The two lowest S levels of four bosons on a centre of charge 18, by Lehmann's method

Four identical spinless bosons of unit mass and charge −1 move around a fixed charge Z = 18. In the continuum and in atomic units, H = Σᵢ(pᵢ²/2 − 18/rᵢ) + Σᵢ<ⱼ 1/rᵢⱼ. The sector S has L = 0 and even parity, with multiplets at E₁ ≤ E₂ ≤ …. Enclose E₁ and E₂.

Bounds and ranges are rounded outwards (lower ends down, upper ends up), with c and η rounded up. Gaps and the last table's ranges come from the printed numbers.

For a large nuclear charge Z, first-order perturbation theory gives:
order as Z → ∞ | configuration | energy | at Z = 18
1 | 1s⁴ | −(2)Z² + 3.7500Z | −580.50
2 | 1s³2s | −(13/8)Z² + 2.5705Z | −480.23
3 | 1s³3s | −(14/9)Z² + 2.1908Z | −464.57

Lehmann's method needs a proved count of the S levels below some ρ. Bazley's inequality 1/r₁₂ ≥ P(P r₁₂ P)⁻¹P gives solvable Hamiltonians below H, where P projects on pairs from a set of hydrogenic and compact Slater-type orbitals. All omitted orbitals of each l are lowered to the first of them (marked ≥) and feel no repulsion, so the lowest state that uses one is infinitely degenerate, and caps every bound.
orbitals | states | cap (core + omitted orbitals) | E₁ ≥ | E₂ ≥ | E₃ ≥
no repulsion | – | – | −648 | −526.5 | −504
1s–3s | 15 | S + ≥4s at −470.525 | −596.862 | −491.448 | −474.117
1s–3s + 5 compact | 163 | S + ≥4s at −464.300 | −584.996 | −484.002 | −467.636
1s–4s + 14 compact | 2549 | S + ≥5s at −460.138 | −583.936 | −482.813 | −466.579
1s–6s + 25 compact | 20518 | S + ≥7s at −456.778 | −583.576 | −482.511 | −466.283

From above, 500 Gaussians exp(−Σ aᵢⱼ rᵢ·rⱼ), projected on S, give E₁ ≤ −582.775424 and E₂ ≤ −482.01073. E₁ and E₂ are at least 100 apart; E₂ and E₃ are at least 15 apart. So exactly two levels lie below ρ = −466.283.

If (H − x)(H − ρ)/(H + c) is negative on a j-dimensional trial space, with H + c > 0, at least j levels lie between x and ρ. For normalized Ritz vectors ψᵢ with values Uᵢ, the inverse is needed only on Rᵢ = (H − Uᵢ)ψᵢ, and only from above (Goerisch). Split H into kinetic and potential energy, T + V. In this sector H ≥ −583.576, so a dilation gives 0.69T + V ≥ −583.576/0.69. Hence H + c ≥ 0.31(T + 40) for c = 859 ≥ 0.31 × 40 + 583.576/0.69. Heat kernels then give a matrix η ≥ ⟨Rᵢ,(T + 40)⁻¹Rⱼ⟩. As (ρ + c)/0.31 ≤ 1270, level i loses about 1270ηᵢᵢ/(ρ − Uᵢ) while that is well below the spacings. Otherwise a higher vector's loss can drag down the levels beneath it. The proved bounds solve the whole 2×2 problem, in ball arithmetic.
15 Gaussians (1.5 s):
  U₁ = −582.447, ‖R₁‖² = 30100, loss ≈ 1270 × 0.319/116 = 3.5, proved E₁ ≥ −585.89
  U₂ = −481.651, ‖R₂‖² = 24800, loss ≈ 1270 × 0.309/15.4 = 25, proved E₂ ≥ −505.5
50 Gaussians (6.9 s):
  U₁ = −582.762, ‖R₁‖² = 7180, loss ≈ 1270 × 0.0128/116 = 0.14, proved E₁ ≥ −582.902
  U₂ = −481.991, ‖R₂‖² = 6520, loss ≈ 1270 × 0.0187/15.7 = 1.5, proved E₂ ≥ −483.50
180 Gaussians (68 s):
  U₁ = −582.77524, ‖R₁‖² = 1330, loss ≈ 1270 × 2.04×10⁻⁴/116 = 0.0022, proved E₁ ≥ −582.77746
  U₂ = −482.0104, ‖R₂‖² = 1120, loss ≈ 1270 × 3.44×10⁻⁴/15.7 = 0.028, proved E₂ ≥ −482.0381
500 Gaussians (450 s):
  U₁ = −582.775424, ‖R₁‖² = 298, loss ≈ 1270 × 1.82×10⁻⁵/116 = 2.0×10⁻⁴, proved E₁ ≥ −582.775622
  U₂ = −482.01073, ‖R₂‖² = 241, loss ≈ 1270 × 2.91×10⁻⁵/15.7 = 0.0024, proved E₂ ≥ −482.01308

Lower bounds with 500 Gaussians, and gaps relative to binding energies of about 130 and 29.0:
method | E₁ | E₂
comparison Hamiltonian | −583.576 (0.62%) | −482.511 (1.7%)
Lehmann without the weight 1/(H + c) | −585.38 (2.0%) | −497.4 (53%)
one vector, ρ = the next comparison level | −582.775644 (0.00017%) | −482.01308 (0.0081%)
one vector, ρ = the bound just proved for the level above | −582.775644 (0.00017%) | −482.01308 (0.0081%)
both vectors together | −582.775622 (0.00015%) | −482.01308 (0.0081%)
For E₁, moving ρ from −482.511 to −466.283 by including the higher vector narrows the gap by a factor of 1.1.

The S continuum starts at the lowest S level of three bosons, which a separate calculation puts in [−453.05447, −453.05442]. The best enclosures follow, with each binding energy also written as 112.5/ν². The last two columns are the trial states', and uncertified.
i | Eᵢ | Eᵢ − E₁ | binding | ν | ⟨Σrᵢ⟩ | repulsion
1 | [−582.775622, −582.775424] | 0 | [129.72095, 129.72121] | [0.93125960, 0.93126054] | 0.356 | 62.95
2 | [−482.01308, −482.01073] | [100.7623, 100.7649] | [28.9562, 28.9587] | [1.971000, 1.971086] | 0.650 | 42.71